Raising a lower bound with T1 and T2 operators, a few at a time: 6 electrons in 5 orbitals of [F···CH₃···SH]⁻ with C 1.43 Å from F and 3.01 Å from S

The reacting complex [F···CH₃···SH]⁻, with C 1.43 Å from F and 3.01 Å from S, in a straight line. Bond lengths in Å: C–H3 1.08. We keep 6 electrons in 5 delocalized RHF/6-31G* orbitals, named by their main parts, and freeze the other 30. Filled in the mean field: 1 = σ(C–F), 2 = σ(C–H3) + p(F), 3 = σ(C–H3) − p(F). Empty: 4 = σ*(C–F), 5 = σ*(C–H3).

Let a_p and b_p remove an up and a down electron from orbital p, and E_pq = a_p†a_q + b_p†b_q. Then H = Σ h_pq E_pq + ½ Σ (pq|rs) (E_pq E_rs − δ_qr E_ps) is defined by these rounded integrals, with h_pq = h_qp and (pq|rs) = (qp|rs) = (rs|pq). Any others are set to zero. That can drop small repulsion integrals, apart from their mean field, which we add to h. With that and the rounding, this H is only a model of the active space. Energies are in millihartree.
h11 = −3911, h22 = −2772, h33 = −3197, h44 = −2452, h55 = −1702, h12 = 217, h13 = 117, h14 = 338, h15 = −20, h23 = 302, h24 = −204, h25 = −214, h34 = −78, h35 = −137, h45 = −186
(11|11) = 854, (11|22) = 488, (11|33) = 661, (11|44) = 643, (11|55) = 415, (22|22) = 568, (22|33) = 457, (22|44) = 480, (22|55) = 562, (33|33) = 719, (33|44) = 511, (33|55) = 362, (44|44) = 618, (44|55) = 459, (55|55) = 636
(12|12) = 64, (13|13) = 59, (14|14) = 149, (15|15) = 25, (23|23) = 140, (24|24) = 42, (25|25) = 117, (34|34) = 24, (35|35) = 31, (45|45) = 30
(11|12) = −95, (11|13) = −48, (11|14) = −118, (11|15) = 4, (11|23) = −110, (11|24) = 68, (11|25) = 71, (11|34) = 28, (11|35) = 44, (11|45) = 65, (22|12) = 30, (22|13) = 25, (22|14) = 9, (22|15) = 14, (22|23) = 66, (22|24) = 5, (22|25) = 11, (22|34) = −7, (22|35) = 2, (33|12) = −66, (33|13) = −47, (33|14) = −141, (33|15) = −18, (33|23) = −151, (33|24) = 57, (33|25) = 28, (33|34) = 27, (33|35) = 34, (33|45) = 41, (44|12) = −40, (44|13) = −16, (44|14) = −6, (44|15) = 25, (44|23) = −24, (44|24) = 4, (44|25) = 95, (44|35) = 48, (44|45) = 23, (55|12) = 66, (55|13) = 27, (55|14) = 68, (55|15) = 23, (55|23) = 127, (55|24) = −11, (55|25) = −14, (55|34) = −5, (55|35) = −16, (55|45) = −7
(12|13) = −3, (12|14) = 58, (12|15) = 16, (12|23) = 73, (12|24) = −16, (12|25) = −13, (12|34) = 6, (12|35) = −9, (12|45) = −6, (13|14) = 28, (13|15) = 6, (13|23) = 21, (13|24) = 2, (13|25) = −3, (13|34) = −27, (13|35) = −10, (13|45) = −8, (14|15) = 40, (14|23) = 89, (14|24) = −41, (14|25) = 19, (14|34) = −15, (14|35) = −2, (14|45) = −12, (15|23) = 18, (15|24) = −4, (15|25) = 35, (15|34) = −2, (15|35) = 15, (15|45) = 10, (23|24) = −37, (23|25) = −17, (23|34) = −8, (23|35) = −19, (23|45) = −24, (24|25) = −15, (24|34) = 8, (24|35) = −5, (24|45) = 26, (25|34) = −8, (25|35) = 57, (25|45) = 7, (34|45) = 12, (35|45) = 5

E₀ is the lowest energy of this finite-basis H for 6 electrons with total spin 0. ⟨H⟩ is linear in the moments γ_pq = ⟨E_pq⟩ and Γ(pq|rs) = ⟨E_pq E_rs⟩ − δ_qr γ_ps, the spin-free one- and two-electron reduced density matrices (RDMs). As H is real, we can take the state to be real, with γ_pq = γ_qp and Γ(pq|rs) = Γ(rs|pq) = Γ(qp|sr). Minimizing ⟨H⟩ over all values of the moments that meet a chosen set of necessary conditions is a semidefinite program, and gives a lower bound (the variational 2-RDM method, or bootstrap).

Our operators are the excitations E_pq, the triplet excitations M_pq = √6 b_p†a_q, the singlet pairs S_pq = b_q a_p + b_p a_q, the triplet pairs T_pq = √6 a_q a_p, the hole pairs S† and T†, and c_p = √2 a_p and c†. The square roots only clear fractions. Averaging a state over all directions of its spin leaves γ and Γ unchanged, so we always do so, for trial states too. Then γ and Γ determine the averages of our operators' products, through ⟨a_p†a_q⟩ = γ_pq/2, ⟨a_p†b_r†b_s a_q⟩ = [2Γ(pq|rs) + Γ(ps|rq)]/6 and ⟨a_p†a_r†a_s a_q⟩ = [Γ(pq|rs) − Γ(ps|rq)]/6, and the same with a and b exchanged.

The N-representability conditions that we impose are:
- Sum rules, two for the number of electrons and one for the total spin: Σ γ_pp = 6, Σ_r Γ(pq|rr) = 5γ_pq and Σ_r Γ(pr|rq) = −γ_pq.
- The square O†O has ⟨O†O⟩ ≥ 0 for every real combination O of the operators in a chosen basis, so that their moment matrix ⟨A†B⟩ is positive semidefinite. It has a block for each type of operator, and the constant 1 counts as type E. Complete blocks give the P (S, T), Q (S†, T†) and G (E, M) conditions.

For a cubic operator O, the three-body terms cancel in the anticommutator {O†, O} = O†O + OO†, which we take as its square. So ⟨{O†, O}⟩ ≥ 0 is one more condition on the same moments (Erdahl). Cubic operators in the basis get blocks of their own, with entries ⟨{A†, B}⟩. The blocks Ec and Ma hold the products E_pq c_r (spin 1/2) and M_pq a_r (spin 3/2), and if complete they give the T2 condition. Sc and Ta hold S_pq c_r (spin 1/2) and T_pq a_r (spin 3/2), and give T1. Not all are independent, as S_pq c_r + S_qr c_p + S_rp c_q = 0. As in the T2′ condition, block Ec can also take linear operators L′ and L″, through ⟨(O + L′)†(O + L′) + (O + L″)(O + L″)†⟩ ≥ 0.

This H is small enough to diagonalize, so we do that first. To make a trial state, we take the main kets of the exact lowest state, and optimize and round their amplitudes. This trial state, which we don't normalize, gives an upper bound. In its kets, pq creates the singlet pair a_p†b_q† + a_q†b_p†, and pp creates a_p†b_p†.
ψ = 1000|11 22 33⟩ − 68|22 33 44⟩ − 66|11 33 55⟩ + 34|11 23 55⟩ − 24|11 33 44⟩ − 24|12 33 44⟩ − 19|11 22 55⟩ − 18|22 33 45⟩ + 17|12 33 55⟩ − 13|11 22 44⟩ + 11|14 22 33⟩ + 10|11 33 45⟩ − 9|13 22 44⟩ − 9|22 33 55⟩ + 8|13 22 55⟩ − 8|14 25 33⟩ + 6|33 44 55⟩ + 5|11 23 44⟩ − 5|11 24 33⟩ − 3|11 22 35⟩ − 3|11 23 45⟩ − 3|23 44 55⟩ + 2|11 25 34⟩ + 2|25 33 44⟩ + |14 22 35⟩ − |14 33 55⟩ + |15 22 33⟩ + |15 33 44⟩ + |22 44 55⟩ + |24 33 55⟩
Its energy is U ≈ −11751.152, and its correlation energy, counted from its first ket, is 30. The orbitals hold 1.99, 1.99, 2.00, 0.01 and 0.02 electrons, each rounded separately. By the gap we mean U minus the lower bound, and by a gain or loss a rise or fall of the lower bound. We also use E₀ to judge our progress and decide when to stop.

We start with every linear and quadratic operator in the basis. The bound is then −11752.067.

At each step we look for single operators or small groups that would rule out the current minimizer, and shortlist them, mainly by cheap estimates that use ψ. We try each candidate by solving again, and keep the one that raises the bound most per operator. Those that we show or work through are picked afterwards: the winner, and a sample that favours large gains and violations. Choices are made before rounding, and ties or very near ties are broken arbitrarily. Gains, losses and computed bounds follow from the rounded gaps, so a very small gain or loss shows as zero. Moments, matrix entries, weights and other diagnostics are each rounded from unrounded values, so they can disagree in the last digits, or show as zero when small. Numbers are computed in floating point unless they are called proved. Proved bounds are rounded outwards, and the windows between them come from the printed numbers, as do percentages. By the minimizer we mean the optimal moments, taken near their analytic centre if they aren't unique.

The dual solution is a certificate: it writes ⟨H⟩ as the bound plus nonnegative terms, such as weighted squares. A term's slack is its value in ψ, so the slacks add up to the gap and show where the bound, or ψ, falls short. In a tight certificate, an operator's square can therefore have a large weight only if the operator nearly annihilates ψ. A certificate's split into squares isn't unique, so squares that we quote in different places can come from different splits. If a square averages to −v at the minimizer, forcing it up to zero should raise the bound by about kv²/2, where k is its stiffness. A new operator often gains more than that, since it allows other squares too. One extra solve gives the stiffness of every square: 1/k = gᵀ(∇²Φ)⁻¹g, where g is the gradient of that average with respect to the independent moments, and Φ = −μ Σ log det is the interior-point solver's barrier, summed over the blocks and scalar inequalities, at the central path's point with μ = gap/200.

Step 1. The gap is 0.915. We try 22 candidates, and show 7.
Slack in each block or other part of the certificate, leaving out any that rounds to zero: E 0.46, M 0.19, S 0.04, S† 0.11, T† 0.12.
Terms with most slack, taking at most one from each block: the square of E55 + 0.9 E12 + 0.75 E22 − 0.94 + … with weight 83 has 0.34; the square of M44 − 0.84 M22 − 0.7 M32 − 0.6 M23 + … with weight 27 has 0.13.
The off-diagonal moments that lower the minimizer's energy most, relative to ψ, are Γ(14|15) = −0.044 (−0.036 in ψ; coefficient 80 in ⟨H⟩, counting every term with this moment), Γ(11|24) = −0.023 (−0.019 in ψ; coefficient 136 in ⟨H⟩), Γ(14|14) = −0.139 (−0.135 in ψ; coefficient 149 in ⟨H⟩) and γ25 = 0.0008 (−0.0005 in ψ; coefficient −428 in ⟨H⟩).
add | lowest eigenvector of the enlarged matrix | eigenvalue −v | eigenvector's square in ψ | k | kv²/2 | gain
E12c5, E21c5, E54c5, E55c4 | 0.8 E54c5 − 0.4 E12c5 + 0.4 E55c4 + 0.2 E21c5 | −0.00091 | 0.0018 | 62000 | 0.026 | 0.037
M11a4, M11a5, M12a4, M22a4 | 0.8 M11a4 − 0.5 M11a5 − 0.4 M12a4 − 0.2 M22a4 | −0.0019 | 0.0016 | 35000 | 0.063 | 0.080
M41a4, M41a5, M51a5, M52a4 | 0.7 M41a4 − 0.7 M51a5 + 0.3 M41a5 − 0.2 M52a4 | −0.0041 | 0.0015 | 18000 | 0.15 | 0.198
M41a4, M41a5, M52a4 | M41a4 + 0.2 M41a5 − 0.1 M52a4 | −0.0021 | 0.0011 | 59000 | 0.13 | 0.154
S44c1, S45c2, S45c3, S55c1 | 0.8 S45c2 − 0.4 S44c1 + 0.4 S45c3 + 0.2 S55c1 | −0.0032 | 0.00092 | 73000 | 0.37 | 0.316
S44c2, S45c1, S55c2, S55c3 | 0.8 S45c1 − 0.5 S55c2 + 0.2 S44c2 − 0.2 S55c3 | −0.0029 | 0.00094 | 68000 | 0.29 | 0.232
S44c2, S45c2, S55c1 | S45c2 − 0.2 S44c2 + 0.1 S55c1 | −0.0017 | 0.0013 | 41000 | 0.059 | 0.071
We keep S44c1, S45c2, S45c3 and S55c1. Since S55c1 takes an electron from the nearly empty σ*(C–H3), and its adjoint puts an electron into the nearly full σ(C–F), both nearly annihilate ψ, and its square averages to only 0.10 there. The new certificate has S55c1 in the square of S45c2 − 0.54 S44c1 + 0.39 S45c3 + 0.22 S55c1, with weight 103.

Step 2. The gap is 0.599. We try 45 candidates, and show 11.
Slack by part: E 0.18, M 0.11, S 0.04, S† 0.10, T† 0.06, Sc 0.11.
Terms with most slack: the square of E14 − 0.58 E25 + 0.58 E55 − 0.59 + … with weight 171 has 0.11; the square of S45c2 − 0.54 S44c1 + 0.39 S45c3 + 0.22 S55c1 with weight 103 has 0.11; the square of M22 + M33 + 0.71 M32 + 0.61 M11 + … with weight 29 has 0.09.
(a) The minimizer has γ44 = 0.0155 (0.0148 in ψ) and Γ(22|44) = 0.0232 (0.0241 in ψ). For A = S24c5, B = S44c1, C = S45c1 and D = S55c1,
⟨{A†, A}⟩ = 4 − 2γ22 − 2γ44 − 2γ55 + 2Γ(22|44) + Γ(22|55) + 2Γ(24|42) + Γ(44|55) = 0.00105
⟨{A†, B}⟩ = 2Γ(15|42) = −0.0045, ⟨{B†, B}⟩ = 8 − 4γ11 − 8γ44 + 4Γ(11|44) + 4Γ(44|44) = 0.0145
⟨{A†, C}⟩ = γ12 − Γ(12|44) − Γ(14|42) + Γ(15|52) = 0.0017, ⟨{B†, C}⟩ = −4γ45 + 2Γ(11|45) + 4Γ(44|45) = −0.0050, ⟨{C†, C}⟩ = 4 − 2γ11 − 2γ44 − 2γ55 + Γ(11|44) + Γ(11|55) + 2Γ(44|55) + 2Γ(45|54) = 0.0060
⟨{A†, D}⟩ = −2Γ(12|54) − 2Γ(14|52) = 0.0006, ⟨{B†, D}⟩ = 4Γ(45|45) = 0.012, ⟨{C†, D}⟩ = −4γ45 + 2Γ(11|45) + 4Γ(45|55) = −0.018, ⟨{D†, D}⟩ = 8 − 4γ11 − 8γ55 + 4Γ(11|55) + 4Γ(55|55) = 0.093
So O = A + 0.3B − 0.3C − 0.1D has ⟨{O†, O}⟩ = −0.00092, against 0.00049 in ψ.
Adding S24c5 and S45c1 would give the enlarged matrix the lowest eigenvalue −0.0015, whose eigenvector's square has stiffness 97000, which suggests a gain of 0.11. They gain 0.114, and separately they gain 0.045 and 0.045.
(b) The minimizer has Γ(22|44) = 0.0232 (0.0241 in ψ) and γ44 = 0.0155 (0.0148 in ψ). For A = S24c5 and B = S44c1,
⟨{A†, A}⟩ = 4 − 2γ22 − 2γ44 − 2γ55 + 2Γ(22|44) + Γ(22|55) + 2Γ(24|42) + Γ(44|55) = 0.00105
⟨{A†, B}⟩ = 2Γ(15|42) = −0.00450, ⟨{B†, B}⟩ = 8 − 4γ11 − 8γ44 + 4Γ(11|44) + 4Γ(44|44) = 0.0145
So O = A + 0.3B has ⟨{O†, O}⟩ = −0.00035, against 0.00061 in ψ.
Adding S24c5 would give eigenvalue −0.00091 and stiffness 73000, so we expect 0.030. It gains 0.045.
(c) The minimizer has Γ(44|55) = 0.0046 (0.0014 in ψ). For A = M54a5 and B = M12a5,
⟨{A†, A}⟩ = 3γ55 − Γ(44|55) − 2Γ(45|54) − 3Γ(55|55) = 0.00054
⟨{A†, B}⟩ = −Γ(12|45) − 2Γ(15|42) = 0.00226, ⟨{B†, B}⟩ = 3γ11 − 2Γ(11|22) − 2Γ(11|55) − Γ(12|21) − Γ(15|51) + Γ(22|55) − Γ(25|52) = 0.0076
So O = A − 0.3B has ⟨{O†, O}⟩ = −0.00013, against 0.00067 in ψ.
Adding M12a5 and M54a5 would give eigenvalue −0.00013 and stiffness 110000, so we expect 0.001. They gain 0.001.
Gains from other candidates: S12c5 → 0.005; S15c4 → 0.001; S22c1 → 0.045; S25c4 → 0.045; S33c1 → 0.017; S35c4 → 0.005; S44c5 → 0.006; S45c1 → 0.045.
We keep S24c5 and S45c1. Since S45c1 takes an electron from the nearly empty σ*(C–F), and its adjoint puts an electron into the nearly full σ(C–F), both nearly annihilate ψ, and its square averages to only 0.0041 there. The new certificate has S45c1 in the square of S45c2 − 0.78 S24c5 − 0.67 S44c1 + 0.46 S45c1 + …, with weight 55, and its cross terms with S45c1 supply 51 of the coefficient 132 of Γ(12|55) in ⟨H⟩.

Step 3. The gap is 0.485. We try 50 candidates, and show 10.
(a) The minimizer has γ44 = 0.0156 (0.0148 in ψ) and Γ(22|44) = 0.02373 (0.02406 in ψ). For A = S24c5, B = S44c1 and C = S44c5,
⟨{A†, A}⟩ = 4 − 2γ22 − 2γ44 − 2γ55 + 2Γ(22|44) + Γ(22|55) + 2Γ(24|42) + Γ(44|55) = 0.00161
⟨{A†, B}⟩ = 2Γ(15|42) = −0.00392, ⟨{B†, B}⟩ = 8 − 4γ11 − 8γ44 + 4Γ(11|44) + 4Γ(44|44) = 0.0148
⟨{A†, C}⟩ = −4γ24 + 4Γ(24|44) + 2Γ(24|55) = 0.0731, ⟨{B†, C}⟩ = −4γ15 + 4Γ(15|44) = −0.001, ⟨{C†, C}⟩ = 8 − 8γ44 − 4γ55 + 4Γ(44|44) + 4Γ(44|55) = 7.88
So O = A + 0.26B − 0.01C has ⟨{O†, O}⟩ = −0.00010, against 0.00060 in ψ.
Adding S44c5 would give eigenvalue −0.00049 and stiffness 94000, so we expect 0.011. It gains 0.021.
(b) The minimizer has γ44 = 0.0156 (0.0148 in ψ) and Γ(45|54) = −0.0001 (0.0006 in ψ; coefficient 30 in ⟨H⟩). For A = S45c2, B = S44c1, C = S55c1 and D = S22c1,
⟨{A†, A}⟩ = 4 − 2γ22 − 2γ44 − 2γ55 + Γ(22|44) + Γ(22|55) + 2Γ(44|55) + 2Γ(45|54) = 0.005374
⟨{A†, B}⟩ = 2Γ(12|45) = 0.004509, ⟨{B†, B}⟩ = 8 − 4γ11 − 8γ44 + 4Γ(11|44) + 4Γ(44|44) = 0.01483
⟨{A†, C}⟩ = 2Γ(12|54) = −0.01217, ⟨{B†, C}⟩ = 4Γ(45|45) = 0.01331, ⟨{C†, C}⟩ = 8 − 4γ11 − 8γ55 + 4Γ(11|55) + 4Γ(55|55) = 0.0966
⟨{A†, D}⟩ = −2Γ(14|25) − 2Γ(15|24) = 0.0527, ⟨{B†, D}⟩ = 4Γ(24|24) = −0.2207, ⟨{C†, D}⟩ = 4Γ(25|25) = −0.512, ⟨{D†, D}⟩ = 8 − 4γ11 − 8γ22 + 4Γ(11|22) + 4Γ(22|22) = 7.88
So O = A − 0.7B + 0.13C − 0.017D has ⟨{O†, O}⟩ = −0.00013, against 0.0015 in ψ.
Adding S22c1 would give eigenvalue −0.00065 and stiffness 120000, so we expect 0.025. It gains 0.045.
Gains from other candidates: M21a5 and M54a5 → 0.001; S11c4 → 0.004; S12c5 → 0.011; S15c2 → 0.002; S22c3 → 0.003; S23c1 → 0.017; S24c1 → 0.003; S55c4 → 0.007.
We keep S22c1, which takes three electrons from σ(C–F) and σ(C–H3) + p(F).

Step 4. The gap is 0.440. We try 45 candidates, and show 8.
(a) The minimizer has Γ(44|55) = 0.0039 (0.0014 in ψ). For A = M54a5 and B = M21a5,
⟨{A†, A}⟩ = 3γ55 − Γ(44|55) − 2Γ(45|54) − 3Γ(55|55) = 0.00031
⟨{A†, B}⟩ = −Γ(12|54) − 2Γ(14|52) = −0.0057, ⟨{B†, B}⟩ = 3γ22 − 2Γ(11|22) + Γ(11|55) − Γ(12|21) − Γ(15|51) − 2Γ(22|55) − Γ(25|52) = 0.061
So O = A + 0.1B has ⟨{O†, O}⟩ = −0.00022, against 0.00029 in ψ.
Adding M21a5 and M54a5 would give eigenvalue −0.00022 and stiffness 110000, so we expect 0.003. They gain 0.004, though neither helps alone.
(b) The minimizer has Γ(23|44) = −0.0028 (−0.0018 in ψ; coefficient −48 in ⟨H⟩) and γ44 = 0.0154 (0.0148 in ψ). For A = S24c5, B = S34c5, C = S44c1 and D = S11c5,
⟨{A†, A}⟩ = 4 − 2γ22 − 2γ44 − 2γ55 + 2Γ(22|44) + Γ(22|55) + 2Γ(24|42) + Γ(44|55) = 0.00186
⟨{A†, B}⟩ = −2γ23 + 2Γ(23|44) + Γ(23|55) + 2Γ(24|43) = −0.00086, ⟨{B†, B}⟩ = 4 − 2γ33 − 2γ44 − 2γ55 + 2Γ(33|44) + Γ(33|55) + 2Γ(34|43) + Γ(44|55) = 0.0031
⟨{A†, C}⟩ = 2Γ(15|42) = −0.00397, ⟨{B†, C}⟩ = 2Γ(15|43) = −0.0018, ⟨{C†, C}⟩ = 8 − 4γ11 − 8γ44 + 4Γ(11|44) + 4Γ(44|44) = 0.0147
⟨{A†, D}⟩ = 4Γ(12|14) = −0.0067, ⟨{B†, D}⟩ = 4Γ(13|14) = −0.0026, ⟨{C†, D}⟩ = −4Γ(14|54) = −0.0009, ⟨{D†, D}⟩ = 8 − 8γ11 − 4γ55 + 4Γ(11|11) + 4Γ(11|55) = 0.091
So O = A + 0.5B + 0.3C + 0.1D has ⟨{O†, O}⟩ = −0.00057, against 0.00090 in ψ.
Adding S11c5 and S34c5 would give eigenvalue −0.00091 and stiffness 100000, so we expect 0.041. They gain 0.063, and separately they gain 0.022 and 0.026.
Gains from other candidates: S11c4 → 0.004; S11c5 → 0.022; S33c1 → 0.030; S34c5 → 0.026; S35c4 → 0.026; S44c5 → 0.024.
We keep S11c5 and S34c5. The new certificate has S11c5 in the square of S45c2 − 0.91 S24c5 − 0.86 S44c1 − 0.06 S11c5 + …, with weight 53, and its cross terms with S11c5 supply 38 of the coefficient 116 of Γ(12|14) in ⟨H⟩.

Step 5. The gap is 0.377. We try 39 candidates, and show 9.
Slack by part: E 0.154, M 0.021, S 0.032, S† 0.044, T† 0.043, Sc 0.083.
add | eigenvector | −v | in ψ | k | kv²/2 | gain
M21a5, M54a5 | M54a5 + 0.08 M21a5 | −0.00014 | 0.00032 | 72000 | 0.001 | 0.001
S22c4 | 0.7 S45c2 − 0.5 S44c1 − 0.4 S24c5 − 0.03 S22c4 + … | −0.000077 | 0.00046 | 1700000 | 0.005 | 0.008
S25c1 | 0.6 S45c2 − 0.5 S44c1 − 0.5 S24c5 − 0.06 S25c1 + … | −0.000024 | 0.00049 | 1100000 | <0.001 | 0.001
S33c1 | 0.7 S44c1 − 0.5 S45c2 + 0.4 S24c5 + 0.011 S33c1 + … | −0.00062 | 0.00054 | 110000 | 0.021 | 0.045
S33c4 | 0.6 S45c2 − 0.5 S24c5 − 0.5 S44c1 − 0.02 S33c4 + … | −0.000023 | 0.00052 | 5400000 | 0.001 | 0.003
S44c3 | 0.6 S24c5 + 0.5 S44c1 − 0.4 S45c2 − 0.06 S44c3 + … | −0.00017 | 0.00051 | 660000 | 0.010 | 0.015
S55c2 | 0.6 S45c2 − 0.5 S44c1 − 0.4 S24c5 + 0.05 S55c2 + … | −0.000031 | 0.00053 | 850000 | <0.001 | 0.001
S55c2, S55c3 | 0.5 S44c1 − 0.5 S45c2 − 0.4 S55c2 − 0.3 S55c1 + … | −0.00053 | 0.00055 | 22000 | 0.003 | 0.005
S55c4 | 0.6 S45c2 − 0.5 S44c1 − 0.5 S24c5 + 0.003 S55c4 + … | −0.000047 | 0.00049 | 7200000 | 0.008 | 0.007
We keep S33c1, which takes three electrons from σ(C–F) and σ(C–H3) − p(F).

Step 6. The gap is 0.332. We try 40 candidates.
Terms with most slack: the square of E14 − 0.82 E25 + 0.59 E55 − 0.54 + … with weight 152 has 0.10; the square of S45c2 − 0.98 S44c1 − 0.86 S24c5 − 0.43 S34c5 + … with weight 55 has 0.06.
As a check, we then solve for each operator not yet in block Sc, with these gains: S11c2 → 0.001; S11c3 → 0.000; S11c4 → 0.001; S12c3 → 0.011; S12c4 → 0.001; S12c5 → 0.001; S13c2 → 0.005; S13c4 → 0.000; S13c5 → 0.001; S14c2 → 0.002; S14c3 → 0.002; S14c5 → 0.003; S15c2 → 0.000; S15c3 → 0.000; S15c4 → 0.003; S22c3 → 0.000; S22c4 → 0.009; S22c5 → 0.000; S23c1 → 0.003; S23c4 → 0.004; S23c5 → 0.000; S24c1 → 0.002; S24c3 → 0.004; S25c1 → 0.002; S25c3 → 0.000; S25c4 → 0.000; S33c2 → 0.004; S33c4 → 0.001; S33c5 → 0.000; S34c1 → 0.001; S34c2 → 0.000; S35c1 → 0.000; S35c2 → 0.000; S35c4 → 0.000; S44c2 → 0.028; S44c3 → 0.021; S44c5 → 0.013; S55c2 → 0.002; S55c3 → 0.002; S55c4 → 0.005.
The best of these is also the best of our candidates. We keep S44c2, which takes three electrons from σ(C–H3) + p(F) and σ*(C–F).

Step 7. The gap is 0.304. We try 41 candidates, and show 7.
add | eigenvector | −v | in ψ | k | kv²/2 | gain
S14c2 | 0.8 S45c2 − 0.5 S44c1 + 0.3 S14c2 + 0.3 S45c3 + … | −0.00037 | 0.00040 | 42000 | 0.003 | 0.007
S23c1 | 0.7 S45c1 + 0.6 S44c1 + 0.3 S55c1 + 0.018 S23c1 + … | −0.00077 | 0.00081 | 50000 | 0.015 | 0.014
S24c1 | 0.7 S45c1 + 0.5 S44c1 + 0.4 S24c1 + 0.1 S55c1 + … | −0.00056 | 0.0010 | 37000 | 0.006 | 0.009
S24c3 | 0.5 S24c5 + 0.5 S44c1 − 0.4 S45c1 − 0.06 S24c3 + … | −0.000082 | 0.00034 | 930000 | 0.003 | 0.007
S25c1 | 0.8 S45c1 − 0.4 S24c5 + 0.3 S45c2 − 0.2 S25c1 + … | −0.00024 | 0.00067 | 75000 | 0.002 | 0.006
S44c3 | 0.8 S44c1 + 0.5 S24c5 + 0.2 S34c5 − 0.1 S44c3 + … | −0.00041 | 0.00040 | 190000 | 0.016 | 0.028
S55c4 | 0.7 S45c1 − 0.5 S24c5 + 0.4 S45c2 + 0.003 S55c4 + … | −0.000063 | 0.00042 | 530000 | 0.001 | 0.006
We keep S44c3, which takes three electrons from σ(C–H3) − p(F) and σ*(C–F).

Step 8. The gap is 0.276. We try 41 candidates, and show 9.
add | eigenvector | −v | in ψ | k | kv²/2 | gain
S14c5 | 0.6 S24c5 + 0.5 S14c5 + 0.4 S44c1 − 0.3 S45c2 + … | −0.00035 | 0.00019 | 120000 | 0.007 | 0.015
S15c4, S22c4, S24c1 | 0.6 S24c1 + 0.5 S44c1 + 0.4 S45c1 − 0.3 S15c4 + … | −0.0014 | 0.00071 | 19000 | 0.019 | 0.038
S22c4, S24c1 | 0.6 S24c1 + 0.6 S44c1 + 0.5 S45c1 − 0.3 S45c2 + … | −0.0012 | 0.00079 | 19000 | 0.014 | 0.025
S23c1 | 0.7 S45c1 + 0.6 S44c1 + 0.3 S45c2 + 0.017 S23c1 + … | −0.00065 | 0.00070 | 75000 | 0.016 | 0.016
S24c1 | 0.7 S45c1 + 0.6 S44c1 + 0.4 S24c1 + 0.1 S55c1 + … | −0.00076 | 0.0011 | 31000 | 0.009 | 0.014
S25c1 | 0.6 S45c1 − 0.4 S44c1 + 0.4 S45c2 − 0.2 S25c1 + … | −0.00034 | 0.00060 | 58000 | 0.003 | 0.009
S33c2 | 0.6 S44c1 + 0.5 S24c5 − 0.4 S45c2 − 0.004 S33c2 + … | −0.000093 | 0.00016 | 1200000 | 0.005 | 0.010
S44c5 | 0.6 S44c1 + 0.6 S24c5 − 0.3 S45c2 − 0.008 S44c5 + … | −0.00028 | 0.00029 | 140000 | 0.005 | 0.014
S55c2 | 0.7 S24c5 + 0.4 S44c1 − 0.4 S45c1 + 0.07 S55c2 + … | −0.000051 | 0.00015 | 760000 | 0.001 | 0.002
We keep S23c1, which takes three electrons from σ(C–F), σ(C–H3) + p(F) and σ(C–H3) − p(F).

Step 9. The gap is 0.260. We try 41 candidates, and show 8.
add | eigenvector | −v | in ψ | k | kv²/2 | gain
S11c2 | 0.6 S45c2 + 0.5 S44c1 + 0.5 S45c1 + 0.012 S11c2 + … | −0.00040 | 0.00030 | 230000 | 0.018 | 0.013
S11c3 | 0.6 S45c1 + 0.4 S45c2 + 0.4 S45c3 + 0.019 S11c3 + … | −0.00046 | 0.00026 | 170000 | 0.018 | 0.017
S22c4 | 0.7 S45c2 + 0.5 S45c1 + 0.2 S55c1 − 0.05 S22c4 + … | −0.00016 | 0.00038 | 800000 | 0.010 | 0.010
S24c1 | 0.6 S45c1 + 0.6 S44c1 + 0.4 S24c1 + 0.2 S55c1 + … | −0.00085 | 0.0010 | 27000 | 0.010 | 0.014
S24c3 | 0.6 S45c2 + 0.6 S45c1 − 0.3 S24c5 + 0.06 S24c3 + … | −0.000087 | 0.00037 | 790000 | 0.003 | 0.005
S25c1, S35c1 | 0.5 S25c1 + 0.4 S44c1 − 0.4 S45c1 − 0.3 S45c2 + … | −0.0011 | 0.00051 | 24000 | 0.015 | 0.026
S34c1 | 0.8 S44c1 + 0.4 S24c5 − 0.4 S45c2 + 0.1 S34c1 + … | −0.000084 | 0.00026 | 260000 | 0.001 | 0.002
S35c2 | 0.6 S45c1 − 0.5 S24c5 + 0.4 S45c2 − 0.08 S35c2 + … | −0.000038 | 0.00029 | 520000 | <0.001 | 0.001
We keep S11c3, which takes three electrons from σ(C–F) and σ(C–H3) − p(F).

In tables, O combines the new operators, and perhaps some already in the basis, so that its square has a negative average at the minimizer.

Steps 10 to 20, showing only what we keep:
step | gap | add | O | ⟨{O†, O}⟩ | in ψ | gain
10 | 0.243 | S24c1 | (no short one found with round coefficients and a sizeable violation) | – | – | 0.013
11 | 0.230 | S44c5 | S24c5 + 0.4 S34c5 + 0.4 S44c1 − 0.01 S44c5 + 0.006 S22c1 + 0.006 S33c1 | −0.00017 | 0.00045 | 0.012
12 | 0.218 | S33c2 | (no short one found with round coefficients and a sizeable violation) | – | – | 0.010
13 | 0.208 | S15c2, S15c3 | S15c2 + 0.5 S15c3 − 0.13 S11c5 + 0.006 S44c5 | −0.00038 | 0.00029 | 0.015
14 | 0.193 | S11c2 | (no short one found with round coefficients and a sizeable violation) | – | – | 0.009
15 | 0.184 | S55c2, S55c3 | S55c2 + 0.5 S55c3 + 0.44 S55c1 − 0.3 S44c1 − 0.17 S44c2 − 0.02 S11c2 | −0.00032 | 0.00057 | 0.016
16 | 0.168 | S22c5, S23c5 | (no short one found with round coefficients and a sizeable violation) | – | – | 0.013
17 | 0.155 | S34c1 | (no short one found with round coefficients and a sizeable violation) | – | – | 0.010
18 | 0.145 | S22c3 | (no short one found with round coefficients and a sizeable violation) | – | – | 0.012
19 | 0.133 | S14c5 | (no short one found with round coefficients and a sizeable violation) | – | – | 0.009
20 | 0.124 | S33c5 | (no short one found with round coefficients and a sizeable violation) | – | – | 0.008

With 28 operators added, the bound is −11751.268 and the gap is 0.116. We stop here to keep the program small.

To judge what completing one block would gain, we can add up kv²/2 over the negative eigenvectors that it would have at the last minimizer:
block | lowest eigenvalue | Σ kv²/2 | gain
Ec | −0.0011 | 0.25 | 0.090
Ma | −0.00081 | 0.10 | 0.062
Sc | −0.00063 | 0.030 | 0.048
Ta | 0 | 0 | 0.000
Completing every cubic block would leave a gap of 0.026.

To see which of the first 18 choices still matter, we take each out of the final basis in turn:
operators | gain when added | loss if removed now
S44c1, S45c2, S45c3, S55c1 | 0.316 | 0.144
S24c5, S45c1 | 0.114 | 0.043
S22c1 | 0.045 | 0.022
S11c5, S34c5 | 0.063 | 0.054
S33c1 | 0.045 | 0.022
S44c2 | 0.028 | 0.018
S44c3 | 0.028 | 0.019
S23c1 | 0.016 | 0.024
S11c3 | 0.017 | 0.014
S24c1 | 0.013 | 0.014
S44c5 | 0.012 | 0.026
S33c2 | 0.010 | 0.017
S15c2, S15c3 | 0.015 | 0.048
S11c2 | 0.009 | 0.014
S55c2, S55c3 | 0.016 | 0.031
S22c5, S23c5 | 0.013 | 0.032
S34c1 | 0.010 | 0.017
S22c3 | 0.012 | 0.016

The sum-of-squares certificate for the conditions that we chose, rounded to rational numbers and verified in exact arithmetic, proves E₀ ≥ −11751.269. These are some of its main squares:
weight | operator | slack
152 | S45c2 + 0.49 S24c5 + 0.44 S45c3 + 0.28 S45c1 + … | 0.005
89 | S24c5 + 0.47 S34c5 − 0.27 S55c3 − 0.24 S15c2 + … | 0.006
65 | S15c2 + 0.52 S45c1 + 0.51 S15c3 + 0.27 S24c1 + … | 0.009
59 | S44c1 + 0.66 S45c3 − 0.63 S55c2 + 0.53 S34c5 + … | 0.009
41 | S14c5 + 0.63 S55c3 + 0.4 S44c3 − 0.36 S44c2 + … | 0.006
17 | S55c2 + 0.48 S55c3 + 0.44 S55c1 − 0.2 S44c2 + … | 0.002

With the trial state, we have proved −11751.269 ≤ E₀ ≤ −11751.151, a window of 0.118, or 0.39% of ψ's correlation energy. Our earlier diagonalization gave E₀ ≈ −11751.177, so the lower bound is off by 0.092 and the upper by 0.026.